A particle in a floor plan of 14 rectangles

· · · · A ·
· · · B C ·
· D E F G H
I J K L · ·
· M N · · ·

The columns are 4, 1, 1, 1, 1 and 1 wide, and the rows, from the top, 2, 4, 2, 3 and 2 high. Bound the lowest eigenvalue λ of the continuum −∇² in the lettered region, with ψ = 0 on its walls. Then bound the probabilities of some well-occupied rectangles.

Bounds, including those on probabilities, are rounded outwards (lower ones down, upper ones up). Gaps and the probabilities' ranges come from the printed bounds.

Enlarging the region lowers λ, so the enclosing 9×13 box gives λ ≥ π²(1/81 + 1/169) ≥ 0.1802. Rounding it into a disc of the same area 45 also lowers it (Faber–Krahn), so λ ≥ 2.4048²π/45 ≥ 0.4037. Along a wall-to-wall chord of length ℓ, the kinetic energy is at least π²/ℓ² per unit probability. Summed over the axis-parallel chords through a point, 1/ℓ² is 1/81 + 1/49 = 130/3969 in L; 1/49 + 1/49 = 2/49 in J and K; 1/81 + 1/25 = 106/2025 in F; 1/64 + 1/25 = 89/1600 in G; 1/49 + 1/25 = 74/1225 in D and E; 1/49 + 1/9 = 58/441 in I; and no less in A, B, C, H, M and N. So λ ≥ 130π²/3969 ≥ 0.3232.

The inscribed 7×3 rectangle IJKL gives λ ≤ 58π²/441 ≤ 1.299. A better trial state mixes the normalized ground states of three rectangles, each extended by zero: u₁ on IJKL (7×3, level 1.299), u₂ on DEFJKL (3×5, level 1.492) and u₃ on DEJKMN (2×7, level 2.669). Where they overlap, (∫uᵢuⱼ, ∫∇uᵢ·∇uⱼ) is (0.364, 0.218) for u₁u₂; (0.416, 0.168) for u₁u₃; (0.695, 0.904) for u₂u₃. These are rounded to the safe side, and ψ = 10u₁ + 5u₂ + 2u₃ has ∫ψ² ≥ 195.94 and ∫|∇ψ|² ≤ 224.476, so λ ≤ 1.146.

Hersch's method gives each shared edge its own number p, and adds p∫ψ² over that edge to the energy on one side and −p∫ψ² on the other, which changes nothing in total. Each rectangle then separates into intervals with these Robin coefficients at their ends (∞ at walls), and λ is at least the lowest rectangle's level. The table gives each interval's two coefficients and its ground state, with rounded constants and coordinates measured within the rectangle, and adds up the exact levels, each rounded down.

rectangle | x ends: ground state | y ends: ground state | level ≥
A | (∞, ∞): sin(πx) | (−2.99, ∞): sinh(2.99(2−y)) | 9.869 − 8.940 = 0.929
B | (∞, 0.1): sin(1.63x) | (−1.33, ∞): sinh(1.33(4−y)) | 2.663 − 1.769 = 0.894
C | (−0.1, ∞): sin(1.50(1−x)) | (−1.17, 2.99): sinh(1.17(4−y) + 0.41) | 2.263 − 1.369 = 0.894
D | (∞, −0.45): sin(1.22x) | (−0.84, ∞): sinh(0.765(2−y)) | 1.479 − 0.585 = 0.894
E | (0.45, 0.13): cos(0.729x − 0.55) | (−0.24, ∞): sin(0.593(2−y)) | 0.531 + 0.351 = 0.882
F | (−0.13, 0.84): cos(0.695x + 0.18) | (0.08, 1.33): sin(0.628(2−y) + 0.44) | 0.482 + 0.394 = 0.876
G | (−0.84, 1.48): sinh(0.707(1−x) + 0.52) | (∞, 1.17): sin(1.18y) | −0.500 + 1.384 = 0.884
H | (−1.48, ∞): sinh(1.26(1−x)) | (∞, ∞): sin(πy/2) | −1.586 + 2.467 = 0.881
I | (∞, −0.49): sinh(0.467x) | (∞, ∞): sin(πy/3) | −0.219 + 1.096 = 0.877
J | (0.49, 0.01): cos(0.656x − 0.64) | (1.36, 0.84): sin(0.670y + 0.46) | 0.430 + 0.449 = 0.879
K | (−0.01, 0.77): cos(0.771x + 0.013) | (1.18, 0.24): sin(0.526y + 0.42) | 0.595 + 0.277 = 0.872
L | (−0.77, ∞): sin(0.812(1−x)) | (∞, −0.08): sin(0.467y) | 0.659 + 0.218 = 0.877
M | (∞, 0.12): sin(1.64x) | (∞, −1.36): sinh(1.35y) | 2.701 − 1.817 = 0.884
N | (−0.12, ∞): sin(1.49(1−x)) | (∞, −1.18): sinh(1.16y) | 2.221 − 1.340 = 0.881

Hence λ ≥ 0.872, set by K. Subdividing tightens this. Each row below uses the optimal p on its grid for the lower bound, and Rayleigh–Ritz with piecewise biquadratic functions for the upper one. Graded parts grow as 1:3:5:… from both ends.

parts per side | numbers p | functions | lower | upper | gap/upper | time
1 | 17 | 35 | 0.878 | 0.997 | 12% | 7 ms
2 equal | 90 | 181 | 0.911 | 0.984 | 7.4% | 20 ms
4 equal | 404 | 809 | 0.940 | 0.976 | 3.7% | 50 ms
8 equal | 1704 | 3409 | 0.956 | 0.973 | 1.7% | 0.2 s
8 graded | 1704 | 3409 | 0.9632 | 0.9709 | 0.79% | 0.2 s
16 graded | 6992 | 13985 | 0.9683 | 0.9705 | 0.23% | 0.8 s

The certificate's 0.872 closes 83% of the gap between Faber–Krahn's 0.4037 and the upper bound 0.9705.

Add a potential ±v where the ground state has probability P. As a trial state it gives λ(±v) ≤ λ ± vP, so with λ ≤ 0.9705, Hersch's lower bounds on λ(+v) and λ(−v) confine P.

place | v | λ(+v) ≥ | λ(−v) ≥ | proved range of P | best trial state
J | 0.2 | 1.0234 | 0.9054 | 26.4% to 32.6% | 29.5%
K | 0.2 | 1.0197 | 0.9081 | 24.6% to 31.2% | 27.9%
I | 0.2 | 1.0035 | 0.9140 | 16.5% to 28.3% | 21.8%
E | 0.5 | 0.9939 | 0.9257 | 4.6% to 9.0% | 6.5%